Two-dimensional H in a strip of width 1.6: finding a lower bound with a short, complete proof

An electron moves in the xz plane at distance r from a charge 1 fixed at the origin, and at distance ρ from the z axis. A hard wall confines it to ρ ≤ 0.8. E is the ground-state energy. In atomic units
  H = −∇²/2 + V, with V = −1/r.
A large variational calculation gives E ≈ −1.37590 (computed). The task is to prove a lower bound without a basis set.

The configurations are 0 ≤ ρ ≤ r with ρ ≤ 0.8. The lowest state is unique and has no nodes, so it is a function of r and ρ². With Δ = ∇², off the axis,
  |∇r|² = 1, |∇ρ|² = 1, ∇r·∇ρ = ρ/r, Δr = 1/r, Δρ = 0.

The local energy of φ = exp(−S) is
  W = Hφ/φ = V + ΔS/2 − |∇S|²/2.
For any state ψ of this form, integration by parts gives ⟨ψ|H − W|ψ⟩ = ∫|∇ψ − ψ∇φ/φ|²/2 ≥ 0, so E ≥ inf W (Barta's inequality). Here S must be finite inside the region. It may have cusps, but no kink across a line, which would add a delta function to W. To be checked by hand, the proof must be short, so allow at most 20 terms in the numerator of W minus a constant, as one fraction in r and ρ. Limits are for ε → 0⁺. Proved bounds are rounded outwards.

A beam search adds simple terms to S one at a time, within that limit, with constants sized from the variational calculation. At each step it keeps up to three forms of S, judged by their gap to the computed E and the length of the numerator, and in all it tries about 60. The steps below retrace the start of the winning form, and show in hindsight that all but the last fall short of the final bound. Each new term is compared with others that are picked afterwards, from those that do clearly worse, or from the best few of those that are too long for the search.

Start with S = αr + β ln(0.64 − ρ²), for which
  W = (α − 2)/(2r) − α²/2 − β/(0.64 − ρ²) + 2αβρ²/(r(0.64 − ρ²)) − 2(β² + β)ρ²/(0.64 − ρ²)².
A search over simple configurations finds a few that bound inf W from above.
  At r = ε, ρ = 0 (at the origin, along the axis), εW tends to C₁ = α/2 − 1, which must not be negative.
  At r = 0.6, ρ = 0.6 (perpendicular to the axis), W is W₁ = −α²/2 + 30αβ/7 − 450β²/49 + 5α/6 − 625β/49 − 5/3.
  At r = 0.2, ρ = 0.2 (perpendicular to the axis), W is W₂ = −α²/2 + 2αβ/3 − 2β²/9 + 5α/2 − 17β/9 − 5.
So inf W ≤ W₁/10 + 9W₂/10 + 2C₁/11 = −α²/2 + 36αβ/35 − 274β²/245 + 80α/33 − 729β/245 − 160/33, which is concave. Whatever the coefficients, that is at most −1.81.

Some candidates for a term γf, with all the coefficients optimized (computed):
  f | terms in the numerator | best γ | inf W
  ρ⁴ | 11 | 0.62 | −1.83
  ln(0.3 + r² − ρ²) | 24 | 0.045 | −1.91
  r³ | 15 | no gain (meaning under about 1% of what is left to gain)
  ρ⁶ | 14 | 2.2 | −1.82
  ρ² | 8 | −1.2 | −1.69
  ρ²/(0.5 + r²) | 38 | −0.32 | −1.64
  ρ⁴/r | 17 | no gain
The winning form has f = ρ², for which Δf = 2, so that S = αr + β ln(0.64 − ρ²) + γρ².
The winning form has one more term, ln(0.1 + ρ²), which raises inf W to about −1.59 (computed). But no short proof is found beyond this step, so stop here.
This step's optimum has α ≈ 2.05, β ≈ −1.00 and γ ≈ −1.16. To leave room to round the coefficients, aim for E ≥ −1.7.

Round the coefficients to fractions one at a time, optimizing the rest again. Repeat with larger denominators, and keep the shortest proof found. With S = 2r − ln(0.64 − ρ²) − 11ρ²/10,
  ∂S/∂r = 2
  ∂S/∂ρ = 2ρ/(0.64 − ρ²) − 11ρ/5 = ρ(74 + 275ρ²)/(5(16 − 25ρ²))
  ΔS = 2/r − 11/5 + 2/(0.64 − ρ²) + 4ρ²/(0.64 − ρ²)²
Multiply W + 1.7 by D = 50r(16 − 25ρ²)², which is positive, one part at a time:
  D(V + 1.7) = −12800 + 21760r + 40000ρ² − 68000rρ² − 31250ρ⁴ + 53125rρ⁴
  DΔS/2 = 12800 + 5920r − 40000ρ² + 75250rρ² + 31250ρ⁴ − 34375rρ⁴
  D|∇S|²/2 = 100r(16 − 25ρ²)² + 20ρ²(16 − 25ρ²)(74 + 275ρ²) + rρ²(74 + 275ρ²)²
    = 25600r + 23680ρ² − 74524rρ² + 51000ρ⁴ + 103200rρ⁴ − 137500ρ⁶ + 75625rρ⁶
  N = D(W + 1.7) = 2080r − 23680ρ² + 81774rρ² − 51000ρ⁴ − 84450rρ⁴ + 137500ρ⁶ − 75625rρ⁶
Put r = 4/5 − 4v/5 + w and ρ = 4/5 − 4v/5, with 0 ≤ v ≤ 1 and w ≥ 0. Then
  125N = 32vN₁
  N₁ = 77000 − 328108v + 596250w + 596132v² − 1767885vw − 678400v³ + 2089280v²w + 564288v⁴ − 1296720v³w − 292864v⁵ + 464640v⁴w + 61952v⁶ − 77440v⁵w
    = 2100(1 − v³)(3 − 4v)² + 4863v(1 − 2v²)²(1 − v)² + 5(1 − v)(10673w + 40v⁶) + (1 − v)²(106635w + 337v⁵) + 100w(1 − v)³(3400 + 57v³) + 11314(1 − v)⁴ + (1 − v)⁵(90187 + 192500w + 35793v²)/2 + 3385(1 − v)⁷/2 + 145v²w + 80v³w + 490v⁴w + 1710v⁵w + 5700v⁶w
In the final forms, every term is a product of squares and of factors that are nonnegative in the allowed ranges, so W ≥ −1.7 everywhere, and E ≥ −1.7.